Bounds on the charge dispersion of a superconducting island with Josephson energy −20 cos φ − 2 cos 2φ + 5 cos 4φ

A superconducting island has H = 4(n − g)² + V in units of its charging energy e²/2C, with V = −20 cos φ − 2 cos 2φ + 5 cos 4φ. The phase φ has period 2π, and n = −i d/dφ counts Cooper pairs, with no cut-off. The offset charge is g. Bound the charge dispersion, Δ, which is the ground energy at g = ½ minus that at g = 0.

Bounds, including derived ones, are rounded outwards (lower ones down, upper ones up). The relative width of Δ's interval comes from the printed numbers.

Gauging g away makes ψ periodic at g = 0 and antiperiodic at g = ½. Let E₀ be the lowest periodic level, and E₊ and E₋ the lowest even and odd antiperiodic ones, so that Δ = min(E₊, E₋) − E₀. In z = cos φ, V = 40z⁴ − 44z² − 20z + 7. Each of these states has the sign of a known function G, so μₜ = ∫zᵗ Gψ dφ are moments of a positive measure (Handy and Bessis). Write (H − E)Gh = GR, with primes for d/dz. Then ∫GRψ = 0 for h = zᵗ is their recursion, and their Hankel minors are nonnegative.
For E₀, with G = 1 and μ₀ = 1:
  R = (4z² − 4)h″ + 4zh′ + (40z⁴ − 44z² − 20z + 7 − E)h
  40μₜ₊₄ − 44μₜ₊₂ − 20μₜ₊₁ + [(4t² + 7) − E]μₜ − 4t(t − 1)μₜ₋₂ = 0
  μ₄ = −0.175 + 0.025E + 0.5μ₁ + 1.1μ₂
  μ₅ = −0.275μ₁ + 0.025Eμ₁ + 0.5μ₂ + 1.1μ₃
  μ₆ = (3 + 11E + 220μ₁ + 254μ₂ + 10Eμ₂ + 200μ₃)/400
  μ₂μ₄ − μ₃² = −0.175μ₂ + 0.025Eμ₂ + 0.5μ₁μ₂ + 1.1μ₂² − μ₃² ≥ 0
For E₊, with G = cos(φ/2) and μ₀ = 1:
  R = (4z² − 4)h″ + (8z − 4)h′ + (40z⁴ − 44z² − 20z + 8 − E)h
  40μₜ₊₄ − 44μₜ₊₂ − 20μₜ₊₁ + [4(t² + t + 2) − E]μₜ − 4tμₜ₋₁ − 4t(t − 1)μₜ₋₂ = 0
  μ₄ = −0.2 + 0.025E + 0.5μ₁ + 1.1μ₂
  μ₅ = 0.1 − 0.4μ₁ + 0.025Eμ₁ + 0.5μ₂ + 1.1μ₃
  μ₆ = (−8 + 11E + 300μ₁ + 164μ₂ + 10Eμ₂ + 200μ₃)/400
  μ₂μ₄ − μ₃² = −0.2μ₂ + 0.025Eμ₂ + 0.5μ₁μ₂ + 1.1μ₂² − μ₃² ≥ 0
For E₋, with G = sin(φ/2) and μ₀ = 1:
  R = (4z² − 4)h″ + (8z + 4)h′ + (40z⁴ − 44z² − 20z + 8 − E)h
  40μₜ₊₄ − 44μₜ₊₂ − 20μₜ₊₁ + [4(t² + t + 2) − E]μₜ + 4tμₜ₋₁ − 4t(t − 1)μₜ₋₂ = 0
  μ₄ = −0.2 + 0.025E + 0.5μ₁ + 1.1μ₂
  μ₅ = −0.1 − 0.4μ₁ + 0.025Eμ₁ + 0.5μ₂ + 1.1μ₃
  μ₆ = (−8 + 11E + 140μ₁ + 164μ₂ + 10Eμ₂ + 200μ₃)/400
  μ₂μ₄ − μ₃² = −0.2μ₂ + 0.025Eμ₂ + 0.5μ₁μ₂ + 1.1μ₂² − μ₃² ≥ 0

An h with R > 0 contradicts this, and so excludes E. For G = 1 and E = −12,
  h = z⁴ − z³ − 3z² − 3z − 0.6
  h′ = 4z³ − 3z² − 6z − 3
  h″ = 12z² − 6z − 6
  R = 40z⁸ − 40z⁷ − 164z⁶ − 96z⁵ + 211z⁴ + 137z³ − 66.6z² − 33z + 12.6
R is positive for −1 < z < 1. Here h changes sign at z ≈ −0.260. Kept only where h < 0, so that hR < 0, the test function is a trial state of energy below E, so E₀ < −12.
For G = cos(φ/2) and E = −16,
  h = −z⁴ + 2z² + z + 0.9
  h′ = −4z³ + 4z + 1
  h″ = −12z² + 4
  R = −40z⁸ + 124z⁶ + 60z⁵ − 156z⁴ − 68z³ + 84.4z² − 2z + 1.6
R is positive for −1 < z < 1, with minimum 0.14 at z ≈ 0.866. As h > 0 too, the local energy E + R/h exceeds E, and E₊ > −16 (Barta).
The table has the best bounds found as more moments are used, each with an exactly checked h. Diagonalization guides the search for E.

moments up to | E₀ | E₊ | E₋ | Δ | seconds
z⁴ | [−21.0, 23.1] | [−20.0, 24.1] | [−20.0, 24.1] | ≤ 45.1 | 0.07
z⁶ | [−18.1, −11.4] | [−18.2, −11.4] | [−7.5, 6.5] | ≤ 6.7 | 0.08
z⁸ | [−16.0, −13.0] | [−15.6, −13.9] | [−5.6, 0.6] | ≤ 2.1 | 0.08
z¹⁰ | [−14.81, −14.65] | [−14.82, −14.64] | [−3.93, −3.36] | ≤ 0.17 | 0.1
z¹² | [−14.760, −14.703] | [−14.745, −14.716] | [−3.72, −3.624] | ≤ 0.044 | 0.1
z¹⁶ | [−14.73196, −14.73156] | [−14.73153, −14.73134] | [−3.66272, −3.66218] | [0.00003, 0.00062] | 0.2
z²⁰ | [−14.7317601, −14.7317587] | [−14.73142673, −14.73142612] | [−3.6624815, −3.6624797] | [0.00033197, 0.00033398] | 0.3
z²⁴ | [−14.731759402, −14.731759399] | [−14.731426441, −14.731426439] | [−3.662480538, −3.662480534] | [0.000332958, 0.000332963] | 0.5

The last interval for Δ has a width of 1.5×10⁻⁵ times its midpoint. At g = ½ the ground state is even about φ = 0 in this gauge, and the first excitation energy lies in [11.068945901, 11.068945907].

The same method gives Δ as the capacitance is scaled, with V and the unit of energy kept. The factors 2 and 3 were not tried, as diagonalization gives too small a Δ there.

factor | Δ
0.5 | [0.01663552, 0.01663586]
1 | [0.000332958, 0.000332963]